A spin-4 Bose gas with collision energies 3, 1, 0, 0, 5: bounds for all particle numbers

N bosons of spin f = 4 share one spatial mode, so each has 9 states. With n_F the number of pairs of total spin F = 0, 2, 4, 6, 8,
H = 3 n₀ + n₂ + 5 n₈.
Bound the ground-state energy E_N for every N, and the energy per pair e = lim 2E_N/N².

Bounds are rounded outwards (lower ones down, upper ones up). Gaps and percentages come from the printed numbers.

The energy per pair is linear in the fractions x_F of pairs with each F, and any condensate bounds it from above. In one Zeeman state the x_F are squared Clebsch–Gordan coefficients, and the energies are about 5 for |4⟩, 2.667 for |3⟩, 2.154 for |2⟩, 2.174 for |1⟩ and 2.381 for |0⟩. The lowest has x = (0, 0, 45/143, 14/55, 28/65). Among all superpositions of two Zeeman states, the following have the two lowest interior minima. The state √p |3⟩ + √(1 − p) |−2⟩ has (8/3) p² + (28/13) (1 − p)² + (493/429) p(1 − p), which is at most 1.4746 at p = 271/630. The state √p |4⟩ + √(1 − p) |−1⟩ has 5 p² + (6530/3003) (1 − p)² + (10/39) p(1 − p), which is at most 1.5693 at p = 0.296. Varying all 9 amplitudes gives e ≤ 1.4593, with x ≈ (0.0001, 0.1986, 0.1095, 0.4397, 0.2521).

For k = 1, …, 8, the rank-k multipole's square, N + 2 Σ R_k(F) n_F with the 6j symbol R_k(F) = 9{4 4 F; 4 4 k}, isn't negative. So G_k = Σ R_k(F) x_F ≥ −1/(N − 1), which tends to 0. Minimizing over the x_F under such conditions bounds e from below. Start from e ≥ 0 at x₄ = 1, and each time impose the violated one that gains most. Bounds come from the unrounded minima.
1. G₂ = (1540 x₀ + 883 x₂ − 230 x₄ − 791 x₆ + 784 x₈)/1540 is −0.149 there. Imposing G₂ ≥ 0 gives e ≥ 0.2066, at x₂ ≈ 0.207 and x₄ ≈ 0.793. In its place, G₁ (which was −0.50) would give no gain, G₄ (which was −0.23) would give no gain and G₅ (which was −0.29) would give no gain.
2. G₁ = (−20 x₀ − 17 x₂ − 10 x₄ + x₆ + 16 x₈)/20 is −0.572 there. Imposing G₁ ≥ 0 gives e ≥ 1.4264, at x₂ ≈ 0.251, x₆ ≈ 0.514 and x₈ ≈ 0.235. In its place, G₄ (which was −0.22) would give 0.3778 and G₅ (which was −0.14) would give 0.2727.
3. G₃ = (−770 x₀ − 167 x₂ + 365 x₄ − 119 x₆ + 196 x₈)/770 is −0.0741 there. Imposing G₃ ≥ 0 gives e ≥ 1.4568, at x₂ ≈ 0.202, x₄ ≈ 0.103, x₆ ≈ 0.444 and x₈ ≈ 0.251. In its place, G₆ (which was −0.020) would give 1.4389.
All 8 now hold. As Σ x_F = 1,
3 x₀ + x₂ + 5 x₈ = 625/429 + (115/39) G₂ + (1039/429) G₁ + (16/39) G₃ + (204/143) x₀,
so for every N, (625/429) N(N − 1) − (2480/429) N ≤ 2E_N ≤ 1.4593 N(N − 1).

Unrounded, the best condensate has G₁ ≈ 0, G₂ ≈ 5.7×10⁻⁵, G₃ ≈ 0.0050, G₄ ≈ 0.13, G₅ ≈ 0.25, G₆ ≈ 0.031, G₇ ≈ 0.12, G₈ ≈ 0.11. With its energy rounded up to 1.4593, the excess of 0.0025 over 1.4568 comes from the certificate's terms (multiplier times value in the unrounded state), led by (16/39)·0.00497 for G₃ (82%), (115/39)·5.67×10⁻⁵ for G₂ (7%) and (204/143)·8.17×10⁻⁵ for x₀ (5%). The other 6% is rounding.

Any q of the bosons have at least the q-particle ground energy, so that energy per pair also bounds e. It can be taken for the plain H, or after subtracting the best multiples of the G_k.
q | levels | e ≥, plain | e ≥, with G_k | gap | time
2 | 5 | 0.0000 | 1.4568 | 0.41% | <1 ms
3 | 13 | 0.0000 | 1.4568 | 0.41% | 0.1 s
4 | 33 | 0.1696 | 1.4568 | 0.41% | 0.2 s
6 | 151 | 0.6349 | 1.4568 | 0.41% | 0.3 s
8 | 526 | 0.8580 | 1.4568 | 0.41% | 1 s
Gaps are shares of 31/15 − 1.4593, the gain over the mean pair energy. So 1.4568 ≤ e ≤ 1.4593. With the energy capped at that upper bound, the linear program proves that the optimal condensate has x₀ ≤ 0.002 and a spin per boson, √(20 G₁), of at most 0.15.

At finite N, the bounds on E_N are:
N | ≥ (same certificate) | ≥ (linear program at this N) | ≤ (diagonalization) | ≤ (condensate)
6 | 4.5 | 4.6 | 9.6 | 21.9
8 | 17.6 | 17.6 | 24.1 | 40.9
9 | 26.4 | 26.4 | 33.5 | 52.6
12 | 61.4 | 61.4 | 70.1 | 96.4
16 | 128.5 | 128.5 | 140.2 | 175.2